Lowest level of a polyomino of 16 squares with free, hard and attractive walls

· · · · A ·
· · B C D E
· · F G H I
J K L M N O
P · · · · ·

In the union of these 16 unit squares, a particle has the energy ∫|∇ψ|² + ∮αψ², so that ∂ψ/∂n + αψ = 0 on the boundary. Here α = −0.5 along the bottom of KLMNO; α = ∞ (hard, ψ = 0) along the top of BC, the left of A and the top of A; and α = 0 (free, or Neumann) on every other wall. Bound the lowest eigenvalue λ, in the continuum, and decide its sign. Then bound the probabilities of some well-occupied squares.

Bounds, including those on probabilities, are rounded outwards (lower ones down, upper ones up). Gaps and the probabilities' ranges come from the printed numbers.

Along a straight run of squares, the energy per unit probability is at least the lowest level of an interval with the same length and end coefficients.

direction | runs | length | α at the ends | level ≥
along x | A | 1 | 0, ∞ | 2.4674
along x | BCDE, FGHI | 4 | 0, 0 | 0
along x | JKLMNO | 6 | 0, 0 | 0
along x | P | 1 | 0, 0 | 0
along y | ADHN | 4 | −0.5, ∞ | −0.2293
along y | BFL, CGM | 3 | −0.5, ∞ | −0.1843
along y | EIO | 3 | −0.5, 0 | −0.2923
along y | JP | 2 | 0, 0 | 0
along y | K | 1 | −0.5, 0 | −0.5956

No square's two runs are cheaper than K's, so slicing gives λ ≥ −0.5956.

From above, try a piecewise bilinear ψ with these corner values:

 ·  ·  ·  ·  0  0  ·
 ·  ·  0  0  0  3  5
 ·  ·  5  5  5  6  7
10 11 11 10 11 11 11
10 12 17 18 18 19 19
10 10  ·  ·  ·  ·  ·

Summed over A to P, ∫|∇ψ|² = (36 + 150 + 150 + 124 + 52 + 184 + 184 + 184 + 124 + 16 + 136 + 298 + 340 + 340 + 384 + 16)/6 = 453 and ∫ψ² = (36 + 300 + 300 + 502 + 1018 + 2254 + 2254 + 2542 + 2818 + 4168 + 5914 + 7204 + 7480 + 8002 + 8292 + 3976)/36 = 1585. The integral of ψ² is 1546 where α = −0.5. So λ ≤ −64/317 ≤ −0.2018.

Hersch's method gives each shared edge its own number p, and adds p∫ψ² over that edge to the energy on one side and −p∫ψ² on the other, which changes nothing in total. Each square then separates into intervals with these Robin coefficients at their ends (α at walls), and λ is at least the lowest square's level. The table gives each interval's two coefficients and its ground state, with rounded constants and coordinates measured within the square, and adds up the exact levels, each rounded down.

square | x ends: ground state | y ends: ground state | level ≥
A | (∞, 0): sin(πx/2) | (−1.76, ∞): sinh(1.63(1−y)) | 2.4674 − 2.6564 = −0.1890
B | (0, −0.04): cosh(0.201x) | (−1.06, ∞): sinh(0.427(1−y)) | −0.0406 − 0.1822 = −0.2228
C | (0.04, −0.38): cosh(0.632x + 0.063) | (−0.94, ∞): sin(0.422(1−y)) | −0.3993 + 0.1778 = −0.2215
D | (0.38, −0.39): cosh(0.398x + 1.9) | (−0.67, 1.76): sinh(0.256(1−y) + 0.15) | −0.1588 − 0.0656 = −0.2244
E | (0.39, 0): cos(0.587(1−x)) | (−0.48, 0): cosh(0.753(1−y)) | 0.3441 − 0.5676 = −0.2235
F | (0, −0.03): cosh(0.174x) | (−0.62, 1.06): sinh(0.436(1−y) + 0.44) | −0.0304 − 0.1898 = −0.2202
G | (0.03, −0.08): cosh(0.231x + 0.13) | (−0.58, 0.94): sinh(0.407(1−y) + 0.46) | −0.0533 − 0.1656 = −0.2189
H | (0.08, −0.06): cos(0.123x − 0.58) | (−0.55, 0.67): sinh(0.489(1−y) + 0.93) | 0.0150 − 0.2391 = −0.2241
I | (0.06, 0): cos(0.243(1−x)) | (−0.51, 0.48): cosh(0.527(1−y) + 1.5) | 0.0588 − 0.2776 = −0.2188
J | (0, −0.37): cosh(0.648x) | (0.21, 0): cos(0.443(1−y)) | −0.4205 + 0.1960 = −0.2245
K | (0.37, 0.04): cos(0.610x − 0.54) | (−0.5, 0): cosh(0.772(1−y)) | 0.3725 − 0.5956 = −0.2231
L | (−0.04, 0): cosh(0.201(1−x)) | (−0.5, 0.62): sinh(0.428(1−y) + 0.85) | −0.0406 − 0.1828 = −0.2234
M | (0, −0.02): cosh(0.142x) | (−0.5, 0.58): sinh(0.452(1−y) + 1.0) | −0.0202 − 0.2047 = −0.2249
N | (0.02, −0.02): exp(0.02x) | (−0.5, 0.55): sinh(0.470(1−y) + 1.3) | −0.0004 − 0.2214 = −0.2218
O | (0.02, 0): cos(0.141(1−x)) | (−0.5, 0.51): sinh(0.494(1−y) + 2.1) | 0.0198 − 0.2442 = −0.2244
P | (0, 0): 1 | (0, −0.21): cosh(0.475y) | −0.2256

Hence λ ≥ −0.2256, set by P. Subdividing tightens this. Each row below uses the optimal p on its grid for the lower bound, and Rayleigh–Ritz with piecewise biquadratic functions for the upper one. The best trial state's kinetic energy is 0.290. Graded parts grow as 1:3:5:… from both ends.

parts per side | numbers p | functions | lower | upper | gap/kinetic energy | time
1 | 21 | 78 | −0.2231 | −0.2135 | 3.3% | 9 ms
2 equal | 106 | 284 | −0.2189 | −0.2145 | 1.5% | 20 ms
4 graded | 468 | 1080 | −0.2165 | −0.2150 | 0.52% | 0.2 s
8 graded | 1960 | 4208 | −0.21557 | −0.21519 | 0.13% | 0.2 s
16 graded | 8016 | 16608 | −0.215312 | −0.215213 | 0.034% | 0.8 s

The attraction pulls λ below zero, which the bilinear trial state is the first to prove.

Add a potential ±v where the ground state has probability P. As a trial state it gives λ(±v) ≤ λ ± vP, so with λ ≤ −0.215213, Hersch's lower bounds on λ(+v) and λ(−v) confine P.

place | v | λ(+v) ≥ | λ(−v) ≥ | proved range of P | best trial state
O | 0.05 | −0.208573 | −0.222868 | 13.2% to 15.4% | 14.3%
N | 0.05 | −0.208710 | −0.222381 | 13.0% to 14.4% | 13.7%
M | 0.05 | −0.208999 | −0.221961 | 12.4% to 13.5% | 13.0%
L | 0.05 | −0.209205 | −0.221809 | 12.0% to 13.2% | 12.6%